Weighted cluster bounds for the Hubbard model on the two-leg ladder at n = 1

Spin-½ electrons move on an infinite one-dimensional lattice with sites A and B in each cell. Each cell's bonds, with the far end's cell offset in brackets, are of two types:
  α (legs): A–A(1), B–B(1), with t = 1
  β (rungs): A–B, with t = 1.5
Each site has three bonds.

  H = −Σ_bonds t T_ij + Σ_sites (U/2) q_i²,

with T_ij = Σ_σ (c†_iσ c_jσ + h.c.) and q_i = n_i − 1. Here U = 8. There is n = 1 electron per site, and e is the ground-state energy per site. How well do clusters of 2 to 8 sites, and stars, bound e from below?

Bounds are rounded outwards (lower ones down, upper ones up), and levels are rounded down unless marked “about”. Unless stated otherwise, gaps and percentages come from the printed numbers.

Single bonds. Sharing each site's terms equally among its bonds writes H as a sum of two-site operators h.
  α, 2 per cell: h = −T_12 + (4/3)(q_1² + q_2²). Its covalent and even ionic singlets form [[0, −2], [−2, 8/3]]. With N = 0 to 4 electrons the lowest levels are 8/3, 1/3, 4/3 − (2/3)√13 ≥ −1.0704, 1/3 and 8/3.
  β, 1 per cell: h = −1.5 T_12 + (4/3)(q_1² + q_2²). Its covalent and even ionic singlets form [[0, −3], [−3, 8/3]]. The levels are 8/3, −1/6, 4/3 − (1/3)√97 ≥ −1.9497, −1/6 and 8/3.
The minima add, so e ≥ [2 × (−1.0704) − 1.9497]/2 ≥ −2.0453.

Stars. Give each site its own terms and half of each of its bonds. Its neighbours then enter through a single orbital 2, with hopping ½√(Σt²).
  Σt² = 2 × 1² + 1.5², so h = −√1.0625 T_12 + 4 q_1², with lowest levels 4, −0.25, 2 − 0.5√33 ≥ −0.8723, −0.25 and 4 for N = 0 to 4.
So e ≥ 2 × (−0.8723)/2 = −0.8723.

Upper bounds come from trial states. Uncorrelated sites, filled at random so as to minimize just the on-site terms, have energy 0. A Hartree–Fock state in a doubled cell (local spins up to 0.44, hardly any net spin) gives e ≤ −0.4954. Matrix-product states of bond dimension 16, 40 and 100 give e ≤ −0.5965, −0.6051 and −0.6053. A gap is the distance from a lower bound to −0.6053, relative to the energy 0.6053 gained over the uncorrelated sites.

Anderson's clusters. Averaging a ground state over the lattice's symmetries keeps its energy and gives equivalent terms equal means. All sites are equivalent. So if a cluster operator h has the same total coefficient, for each type of term, as one cell of H, then 2e = ⟨h⟩, which is at least the lowest level λ of h over all sectors of particle number and Sᶻ. Particle–hole symmetry makes a chemical potential unnecessary. A cluster's means refer to the lowest state of h, or to a mixture if there are several. The table gives the lower bound on e when each total is shared equally, and when the shares are optimized. Sites are named by position, so B1 is site B of cell 1.
row | sites | shape | bonds | largest sector | equal weights | optimized | gap | seconds
(a) | A0 B0 A1 | path | 1α 1β | 9 | −1.3289 | −1.1622 | 92% | <0.1
(b) | A0 B0 A1 B1 | 4-ring | 2α 2β | 36 | −0.9115 | −0.9115 | 51% | <0.1
(c) | A0 A1 B1 A2 | star | 2α 1β | 36 | −1.1054 | −0.8397 | 39% | <0.1
(d) | A0 B0 A1 B1 A2 | 4-ring, one dangling site | 3α 2β | 100 | −0.8401 | −0.7266 | 20% | 0.2
(e) | A0 B0 A1 B1 A2 B2 | two 4-rings | 4α 3β | 400 | −0.7445 | −0.6709 | 11% | 0.2
(f) | A0 B0 A1 B1 A2 B2 A3 | two 4-rings, one dangling site | 5α 3β | 1225 | −0.7473 | −0.6449 | 6.5% | 2
(g) | A0 B0 A1 B1 A2 B2 A3 B3 | three 4-rings | 6α 4β | 4900 | −0.6908 | −0.6212 | 2.6% | 3
With equal weights (f) loses to some smaller cluster. Optimized, (e) with 6 sites beats every equal-weight row. At equal size, optimized (c) beats (b) despite having fewer bonds.

Number the sites as listed, from 1. Row (a) has bonds α 13, β 12. Its optimized weights round to
  h = −2 T_13 − 1.5 T_12 + 6.61 q_1² − 0.2 q_2² + 1.59 q_3².
With 0, 1, 2, … electrons the lowest levels are about 8.00, 0.43, −2.325, −2.324, −2.325, 0.43, 8.00. The proved minimum gives e ≥ −2.3253/2 ≥ −1.1627. A separate certificate, not shown, has less rounded coefficients, and its own minimum over all particle numbers gives −1.1622.

Row (d) has bonds α 13 24 35, β 12 34. Its optimized weights round to
  h = −0.95 T_13 − 0.49 T_24 − 0.56 T_35 − 0.47 T_12 − 1.03 T_34 + 1.02 q_1² + q_2² + 4.85 q_3² + 1.19 q_4² − 0.06 q_5².
The levels are about 8.00, 2.62, 0.36, −0.61, −1.452, −1.453, −1.452, −0.61, 0.36, 2.62, 8.00. The proved minimum gives e ≥ −1.4532/2 = −0.7266.

Row (e) has bonds α 13 24 35 46, β 12 34 56. Its optimized weights round to
  h = −2(T_13 + T_24 + T_35 + T_46)/4 − 0.4(T_12 + T_56)/2 − 1.1 T_34 + 1.63(q_1² + q_2² + q_5² + q_6²)/4 + 6.37(q_3² + q_4²)/2.
The levels are about 8.00, 3.58, 0.57, −0.03, −0.54, −0.99, −1.342, −0.99, −0.54, −0.03, 0.57, 3.58, 8.00. The proved minimum gives e ≥ −1.3418/2 = −0.6709.

Row (g) has bonds α 13 24 35 46 57 68, β 12 34 56 78. In its certificate, h is the sum over rows of the coefficient times the average of the operators.
operators | equal share | mean at equal shares (uncertified) | optimized coefficient, rounded
T_ij on α bonds, total −2:
  T_13, T_24, T_57, T_68 | 2/3 | 0.57 | −0.96
  T_35, T_46 | 1/3 | 0.68 | −1.04
T_ij on β bonds, total −1.5:
  T_12, T_78 | 1/2 | 0.92 | −0.07
  T_34, T_56 | 1/2 | 0.62 | −1.43
q_i², total 8:
  q_1², q_2², q_7², q_8² | 1/2 | 0.12 | 0.06
  q_3², q_4², q_5², q_6² | 1/2 | 0.13 | 7.94
The levels are about 8.00, 4.76, 1.96, 0.33, −1.10, −1.14, −1.194, −1.218, −1.242, −1.218, −1.194, −1.14, −1.10, 0.33, 1.96, 4.76, 8.00. The proved minimum gives e ≥ −1.2423/2 ≥ −0.6212. Equal weights let ⟨T_12⟩ exceed ⟨T_34⟩ by 0.30, and the optimum brings both to about 0.89.

Reweighting (g) gains 0.0696, or 81% of its gap at equal weights. By the unrounded bounds of separate runs, reweighting only T_ij gives 11% of that gain and only q_i² gives 2%.

The gap 0.0159 of (g) splits among the terms of H by the difference of their uncertified means:
term | coefficient per site | mean in the bound | in the best trial state | part of the gap
T_ij on α bonds | −1 | 0.41581 | 0.32870 | 0.08711
T_ij on β bonds | −0.75 | 0.89361 | 0.94414 | −0.03790
q_i² | 4 | 0.11622 | 0.10788 | −0.03336
These approximate parts add up to 0.01585.

Result: −0.6212 ≤ e ≤ −0.6053, a gap of 2.6%. The lower bound comes from row (g), as worked above. The best mean-field energy found, −0.4954, is too high by 0.1099 to 0.1258.